Ground-state conditions on ⟨X⟩ for the transverse-field Ising ferromagnet on a modulated simple cubic lattice, J = (−0.8, −1, −0.3), h = 3.5

Spins 1/2 with Pauli matrices X, Y, Z sit on an infinite simple cubic lattice with a periodic pattern of couplings. Its 3D cell has four sites (A1, A2, B1, B2), and B2(1,−1,−1) is B2 shifted by (1,−1,−1) cells. Each cell's twelve bonds form three symmetry classes:
class 1, J₁ = −0.8: A1–B1, A1–B2(1,−1,−1), A2–B1, A2–B2 (making chains)
class 2, J₂ = −1: A1–B1(1,0,0), A1–B2(0,−1,−1), A2–B1(1,0,0), A2–B2(−1,0,0) (making chains)
class 3, J₃ = −0.3: A1–B1(1,−1,0), A1–B2(0,0,−1), A2–B1(0,1,0), A2–B2(0,−1,0) (making chains)
H = Σ J ZᵢZⱼ − h Σ Xᵢ counts each bond once, with h = 3.5. Bound x(B), the mean of ⟨X⟩ over the B sites, from both sides, for every periodic state that has the least energy per site, e.

Bounds and ranges are rounded outwards (lower ends down, upper ends up). Widths and percentages come from the printed numbers.

Let z₁, z₂, z₃ be the means of ⟨ZZ⟩ over each class and x(A), x(B) those of ⟨X⟩ over each letter's sites. Then e = −0.8 z₁ − z₂ − 0.3 z₃ − 1.75 x(A) − 1.75 x(B). A ground state is stationary, ⟨[H, O]⟩ = 0 for any local O. It is also stable, ⟨P†[H, P]⟩ ≥ 0, as no local operator P can lower its energy (Bratteli–Kishimoto–Robinson). Both conditions are linear in the state, so they survive averaging over symmetries.

Call B1 site 0 and its neighbours A1, A2, A1(−1,0,0), A2(−1,0,0), A2(0,−1,0), A1(−1,1,0) sites 1 to 6. Then
  [H, Z₀]/2i = 3.5 Y₀
  [H, Y₀]/2i = −3.5 Z₀ + 0.8 X₀Z₁ + 0.8 X₀Z₂ + X₀Z₃ + X₀Z₄ + 0.3 X₀Z₅ + 0.3 X₀Z₆
For P = aZ₀ + ibY₀, stability reads a²(3.5 x(B)) + 2ab(3.5) + b²(3.5 x(B) + 1.6 z₁ + 2z₂ + 0.6 z₃) ≥ 0 for all real a and b. So x(B) > 0 and, since |⟨ZZ⟩| ≤ 1, the determinant gives 3.5 x(B)² + 4.2 x(B) ≥ 3.5. That alone proves x(B) ≥ 0.566.
Stationarity of Y₀Z₁, with equivalent strings merged, is
  0.8 x(B) + 3.5 ⟨Y₀Y₁⟩ − 3.5 z₁ + 0.8 ⟨X₀Z₁Z₂⟩ + ⟨X₀Z₁Z₃⟩ + ⟨X₀Z₁Z₄⟩ + 0.3 ⟨X₀Z₁Z₅⟩ + 0.3 ⟨X₀Z₁Z₆⟩ = 0.

Any state bounds e from above. These repeat a unit along the given cell vectors, perhaps with commuting or disjoint gates on top, so that interval arithmetic can evaluate them on the infinite lattice.
optimized unit | repeated by | e ≤
four unentangled spins | (1,0,0) (0,1,0) (0,0,1) | −3.5583
four spins with 12 commuting gates exp(−iθSᶻSᶻ), one a bond, in local axes | (1,0,0) (0,1,0) (0,0,1) | −3.6237
one 16-site cluster | (2,−1,0) (1,0,−1) (0,2,0) | −3.6050
one 16-site cluster joined by three 4-site gates | (2,−1,0) (1,0,−1) (0,2,0) | −3.6254

The matrix ⟨P†Q⟩ over any list of operators is positive semidefinite in every state. A ground state averaged over symmetries keeps its energy, so entries can be equated under translations and 4 point operations, and many vanish or coincide by spin symmetries and time reversal. Optimizing over the remaining entries, or moments, is a semidefinite program, whose dual certificate is verified in interval arithmetic. Lists are centred on A1 and B1, with 1 included, and reach is the sum of an operator's sites' distances from the centre, in bonds. This positivity uses X, Y, Z to reach 1 (21+21); H's own bond strings to reach 1 (6+6); other Pauli strings on bonds to reach 1 (48+48). Stability uses X, Y, Z to reach 1 (21+21); bond strings to reach 1 (54+54). The equations come from those short products O of two listed operators whose commutator needs no new moment. Each row minimizes and maximizes x(B), and also e where no trial energy is assumed.
row | constraints | moments | equations | x(B) | width, of the possible 2 | e | seconds for x(B)
1 | positivity, and e at most the unentangled state's | 170 | 0 | 0.607 to 0.998 | 20% | ≥ −3.7280 | <0.1
2 | positivity, and e at most the best trial state's | 170 | 0 | 0.684 to 0.987 | 15% | ≥ −3.7280 | <0.1
3 | positivity and stationarity, with no trial state | 170 | 6 | −1.000 to 1.000 | 100% | −3.7273 to 3.7273 | <0.1
4 | row 3, and stability for P on one site | 170 | 6 | 0.771 to 0.984 | 11% | −3.7273 to −3.5016 | <0.1
5 | row 3, and stability for sums of one-site operators | 248 | 25 | 0.806 to 0.970 | 8.2% | −3.6990 to −3.5954 | 0.1
6 | row 5, with bond strings in those sums | 990 | 115 | 0.845 to 0.969 | 6.2% | −3.6897 to −3.6162 | 1
7 | row 6 without stationarity | 990 | 0 | 0.841 to 0.970 | 6.5% | −3.6907 to −3.6138 | 1
8 | row 6, and e at most the best trial state's | 990 | 115 | 0.845 to 0.967 | 6.1% | ≥ −3.6897 | 1
9 | row 8 with longer lists | 2324 | 115 | 0.865 to 0.965 | 5.0% | ≥ −3.6588 | 11

Row 9 takes X, Y, Z to reach 2 (75+75); H's own bond strings to reach 3 (36+36) for positivity. The trial energy alone (row 2) leaves a window of 0.303, stability and stationarity alone (row 6) leave 0.124, and together (row 8) they leave 0.122. With no wavefunction at all, the conditions prove e ≤ −3.6162, which beats the unentangled state but not the best one.

The rows' certificates aren't printed. Row 9 gives the best lower bound on e, and a trial state the best upper one. So −3.6588 ≤ e ≤ −3.6254, which is 0.0671 to 0.1005 below the unentangled state's −3.5583. Quantum Monte Carlo on 1024 sites at temperature 1/10 gives an uncertified −3.6343 ± 0.0010, 73% of the way from the lower bound to the upper.
The result is 0.865 ≤ x(B) ≤ 0.965, from row 9. The unentangled state has 0.833, which is ruled out, and the best trial state has 0.915. Row 8 also bounds other symmetry-averaged means:
mean | proved range
z₁ | 0.102 to 0.329
z₂ | 0.133 to 0.342
z₃ | −0.053 to 0.297
ZZ on A1–A2 (2 steps apart) | −0.041 to 0.299
ZZ on A1–A1(1,0,0) (2 steps apart) | −0.045 to 0.299

At other fields, row 6 needs no trial state to give:
h | x(B) | e | width of e's range, relative to its lower end
0.5 | 0.119 to 0.773 | −2.1299 to −0.7242 | 66%
1.5 | 0.362 to 0.889 | −2.3746 to −1.7000 | 28%
2.5 | 0.616 to 0.946 | −2.8970 to −2.6515 | 8.5%
4.5 | 0.947 to 0.981 | −4.6211 to −4.5929 | 0.61%
5.5 | 0.974 to 0.987 | −5.5909 to −5.5769 | 0.25%
7.5 | 0.989 to 0.993 | −7.5621 to −7.5570 | 0.067%